Ising model on the honeycomb lattice, with J₁, J₂, J₄ and h

The infinite honeycomb lattice consists of the integer points (x, y) with x − y not divisible by 3, with metric R² = x² + xy + y². Each site has a spin σ = ±1, and H = Σ J σᵢσⱼ − Σ h σᵢ, counting each pair once, with couplings labelled by symmetry class.

class | R² | example | pairs per site
1 | 1 | (1,0) to (0,1) | 3/2
2 | 3 | (2,0) to (0,1) | 3
4 | 7 | (−2,0) to (0,1) | 3

Bound the ground-state energy per site, E₀, for (J₁, J₂, J₄, h) = (5, 3, −2, 1), (12, 4, 1, 25), (6, 3, −1, 27) and (12, 8, 9, 39).

With spatial averages M = ⟨σ⟩ and C = ⟨σᵢσⱼ⟩, the energy per site is E = (3/2)J₁C₁ + 3J₂C₂ + 3J₄C₄ − hM. An inequality that holds in every state of a small cluster can be averaged over all the cluster's symmetry images. That makes it a linear constraint on these moments in any configuration, periodic or not. Below, a, b, c, … are the values on a cluster's sites, in order, and brackets give the classes of their pairs. Each step adds a constraint that the last optimum violates, and minimizes E again. The steps were picked from a wider search, with the final certificate known.

For (5, 3, −2, 1), E = −M + (15/2)C₁ + 9C₂ − 6C₄. Term by term, E ≥ −47/2 at the moments (M, C₁, C₂, C₄) = (1, −1, −1, 1).
On the pair a (1,0), b (0,1) [in class 1], L₁ = ⟨(1−a)(1−b)⟩ = 1 − 2M + C₁ ≥ 0. It was −2 at the last optimum; now linear programming gives E ≥ −45/2 at (0, −1, −1, 1).
On the triangle a (1,0), b (2,0), c (0,1) [ab, ac in class 1; bc in 2], ⟨(a+b+c)²⟩ = 3 + 4C₁ + 2C₂ ≥ 1, as the sum is odd, so L₂ = 1 + 2C₁ + C₂ ≥ 0. It was −2; now E ≥ −31/2 at (1/2, 0, −1, 1).
On (1,0), (3,1), (0,2) [ac in 2; ab, bc in 4], (a−b+c)² ≥ 1 gives L₃ = 1 + C₂ − 2C₄ ≥ 0. It was −2; now E ≥ −19/2 at (1/2, 0, −1, 0).
On (2,0), (0,1), (1,2) [all pairs in class 2], (a+b+c)² ≥ 1 gives L₄ = 1 + 3C₂ ≥ 0. It was −2; now E ≥ −47/6 at (1/3, −1/3, −1/3, 1/3).
On the centred triangle a (1,−1), b (1,0), c (2,0), d (0,1) [ab, bc, bd in 1; ac, ad, cd in 2], ⟨(a+b+c+d−1)²⟩ = 5 − 8M + 6C₁ + 6C₂ ≥ 1, so L₅ = 2 − 4M + 3C₁ + 3C₂ ≥ 0. It was −4/3; now E ≥ −15/2 at (0, −1/3, −1/3, 1/3).
The certificate is E + 15/2 = (27/8)L₂ + 3L₃ + (5/8)L₄ + (1/4)L₅, in which no term is negative. From above, a search of periodic cells suggests σ = −1 only where 4x − y ≡ 1, 2, 4, 11 mod 12 (8-site cell). Per cell 8 of 12, 16 of 24 and 8 of 24 pairs are antiparallel, which matches the optimum, so E₀ = −15/2.
Relative to the ordering energy (a uniformly random configuration’s energy minus this one’s), 15/2, the gap went 213%, 200%, 107%, 27%, 4.4%, 0, and dropping one constraint reopens it to 60% (L₂), 53% (L₃), 17% (L₄) or 4.4% (L₅). The simpler choice of σ = −1 only where x − y ≡ 1, 5 mod 9 (6-site cell) has moments (1/3, −1/3, 1/9, 5/9), so the certificate's nonzero terms are L₂ = 4/9 and L₄ = 4/3, and it lies (27/8)·(4/9) + (5/8)·(4/3) = 7/3 above the lower bound.

For (12, 4, 1, 25), E = −25M + 18C₁ + 12C₂ + 3C₄. With L₁ to L₅, E ≥ −82/5 at (1/5, −3/5, 1/5, −1).
On the sites of L₃, (a+b+c)² ≥ 1 gives L₆ = 1 + C₂ + 2C₄ ≥ 0. It was −4/5; now E ≥ −76/5 at (1/5, −3/5, 1/5, −3/5).
On the parallelogram a (1,0), b (2,0), c (−1,1), d (0,1) [ab, ad, cd in 1; ac, bd in 2; bc in 4], ⟨(a+b+c+d−1)²⟩ = 5 − 8M + 6C₁ + 4C₂ + 2C₄ ≥ 1, so L₇ = 2 − 4M + 3C₁ + 2C₂ + C₄ ≥ 0. It was −4/5; now E ≥ −64/5 at (1/5, −3/5, 1/5, 1/5).
On a (−1,0), b (1,0), c (2,0), d (−1,1), e (0,1), f (2,1), g (−2,2), k (0,2), l (1,2), add these lines, whose means follow the arrows:
  −(c + l) − 2(a + b + g + k) − 3(d + e) → −16M
  5de + 2(ad + be + cf + dg + ek + fl) + bc + kl → 19C₁
  2(ae + bd + dk + eg) + ag + bk + cl − (ce + el) → 9C₂
  ak + bg − (cd + dl) → 0, in class 4
  ab + gk − 2ef → 0, in a further class 3, with R² = 4
  ac + gl − 2df → 0, in a further class 5, with R² = 9
Over 2⁹ states the least sum is −12, so L₈ = 12 − 16M + 19C₁ + 9C₂ ≥ 0. It was −4/5; now E ≥ −51/4 at (1/4, −1/2, 1/6, 1/6).
The certificate is E + 51/4 = (19/8)L₁ + (29/16)L₅ + 3L₇ + (1/16)L₈. Take σ = −1 only where 2x − 5y ≡ 1, 2, 5, 13, 16, 17 mod 24 (16-site cell). Per cell 18 of 24, 20 of 48 and 20 of 48 pairs are antiparallel, which matches the optimum, so E₀ = −51/4.
Relative to the ordering energy, 51/4, the gap went 29%, 19%, 0.39%, 0, and dropping one constraint reopens it to 22% (L₁), 7.7% (L₅), 18% (L₇) or 0.39% (L₈). For general couplings the multipliers are (5h − 3J₁ − 14J₂ − 14J₄)/8 on L₁, (22J₂ + 3h − 9J₁ − 26J₄)/16 on L₅, 3J₄ on L₇ and (3J₁ − 2J₂ − 2J₄ − h)/16 on L₈. Varying h alone, the proof holds for 106/5 ≤ h ≤ 26. Above 26 the structure is beaten by σ = −1 only at (0,1), (2,1), with periods (2,2), (−2,4) (8-site 2×2 cell), with moments (1/2, 0, 0, 0).

For (6, 3, −1, 27), E = −27M + 9C₁ + 9C₂ − 3C₄. With L₁ to L₈, E ≥ −22 at (1, 1, −1/3, 1/3).
On (2,0), (0,1) [in class 2], L₉ = ⟨(1−a)(1−b)⟩ = 1 − 2M + C₂ ≥ 0. It was −4/3; now E ≥ −15 at (1/2, 0, 0, 1/2).
On a (0,−1), b (1,−1), c (−1,0), d (1,0), e (2,0), f (−1,1), g (0,1), k (2,1), l (0,2), m (1,2), add:
  −3(b + e + f + l) − 6(a + c + d + g + k + m) → −48M
  4(ac + km) + 2dg + ab + bd + cf + de + ek + fg + gl + lm → 18C₁
  4(af + bc + em + kl) + 3(be + fl) + ad + bg + cg + df + dk + dl + eg + gm → 30C₂
  −3(ae + bk + cl + fm) − 6(bl + ef) → −24C₄
  ag + cd + dm + gk − 2(bf + el) → 0, in class 3
Over 2¹⁰ states the least sum is −32, so L₁₀ = 16 − 24M + 9C₁ + 15C₂ − 12C₄ ≥ 0. It was −2; now E ≥ −29/2 at (1/2, 0, 0, 1/3).
The certificate is E + 29/2 = (45/8)L₁ + (3/8)L₅ + (33/8)L₉ + (1/4)L₁₀. Take σ = −1 only where 4x − y ≡ 1, 11 mod 12 (8-site cell). Per cell 6 of 12, 12 of 24 and 8 of 24 pairs are antiparallel, which matches the optimum, so E₀ = −29/2.
Relative to the ordering energy, 29/2, the gap went 52%, 3.4%, 0, and dropping one constraint reopens it to 43% (L₁), 0.86% (L₅), 38% (L₉) or 3.4% (L₁₀). As C₂ = −(3/4)L₁ + (1/4)L₅ + (1/4)L₉, any configuration within ε of E₀ has −(2/15)ε ≤ C₂ ≤ (2/3)ε.

For (12, 8, 9, 39), E = −39M + 18C₁ + 24C₂ + 27C₄. With L₁ to L₁₀, E ≥ −156/5 at (3/5, 1/5, 1/5, −3/5).
On a (0,−1), b (1,0), c (2,0), d (−1,1) [bc in 1; ab, ad, bd in 2; ac, cd in 4], ⟨(a+b+c+d−1)²⟩ = 5 − 8M + 2C₁ + 6C₂ + 4C₄ ≥ 1, so L₁₁ = 2 − 4M + C₁ + 3C₂ + 2C₄ ≥ 0. It was −4/5; now E ≥ −198/7 at (3/7, −1/7, 3/7, −5/7).
On a (2,−2), b (0,−1), c (1,−1), d (3,−1), e (−1,0), f (2,0), g (−1,1), k (0,1), l (2,1), m (0,2), o (1,2), add:
  −(b + c + f + g + l + m) − 2(a + d + e + k + o) → −16M
  ac + be + df + gk + km + lo → 6C₁
  2(ad + ce + ek + fo + ko) + bg + ck + fk + lm → 14C₂
  3(ae + ak + dk + do) + 2(cm + em + fg + go) + bf + cl → 22C₄
  am + dg − 2eo → 0, in a further class 6, with R² = 12
Over 2¹¹ states the least sum is −14, so L₁₂ = 7 − 8M + 3C₁ + 7C₂ + 11C₄ ≥ 0. It was −12/7; now E ≥ −276/11 at (5/11, −1/11, 3/11, −5/11).
On a (2,−2), b (3,−2), c (0,−1), d (1,−1), e (3,−1), f (−1,0), g (2,0), k (−1,1), l (0,1), m (2,1), o (0,2), p (1,2), add:
  −2(a + b + c + d + e + f + g + k + l + m + o + p) → −24M
  ab + ad + be + cd + cf + eg + fk + gm + kl + lo + mp + op → 12C₁
  ac + ae + bd + bg + ck + df + em + fl + gp + ko + lp + mo → 12C₂
  af + al + bc + bm + cg + dm + do + el + ep + fo + gk + kp → 12C₄
Over 2¹² states the least sum is −12, so L₁₃ = 1 − 2M + C₁ + C₂ + C₄ ≥ 0. It was −2/11; now E ≥ −23 at (0, −1/3, −1/3, −1/3).
The certificate is E + 23 = (2/3)L₇ + L₁₁ + (7/6)L₁₂ + (23/2)L₁₃. Take σ = −1 only where x + y ≡ 0 mod 2 (4-site cell). Per cell 4 of 6, 8 of 12 and 8 of 12 pairs are antiparallel, which matches the optimum, so E₀ = −23.
Relative to the ordering energy, 23, the gap went 36%, 23%, 9.1%, 0, and dropping one constraint reopens it to 1.1% (L₁₁), 4.3% (L₁₂) or 9.1% (L₁₃). Dropping just L₇ costs nothing. For general couplings the multipliers are (7J₁ + 14J₂ − 4J₄ − 4h)/6 on L₇, (4J₂ − J₁ − 2J₄)/2 on L₁₁, (J₁ + 2J₂ + 2J₄ − h)/6 on L₁₂ and (4J₄ + 5h − 4J₁ − 20J₂)/2 on L₁₃. Varying h alone, the proof holds for 172/5 ≤ h ≤ 40.

The searches whose results were kept took 2 s.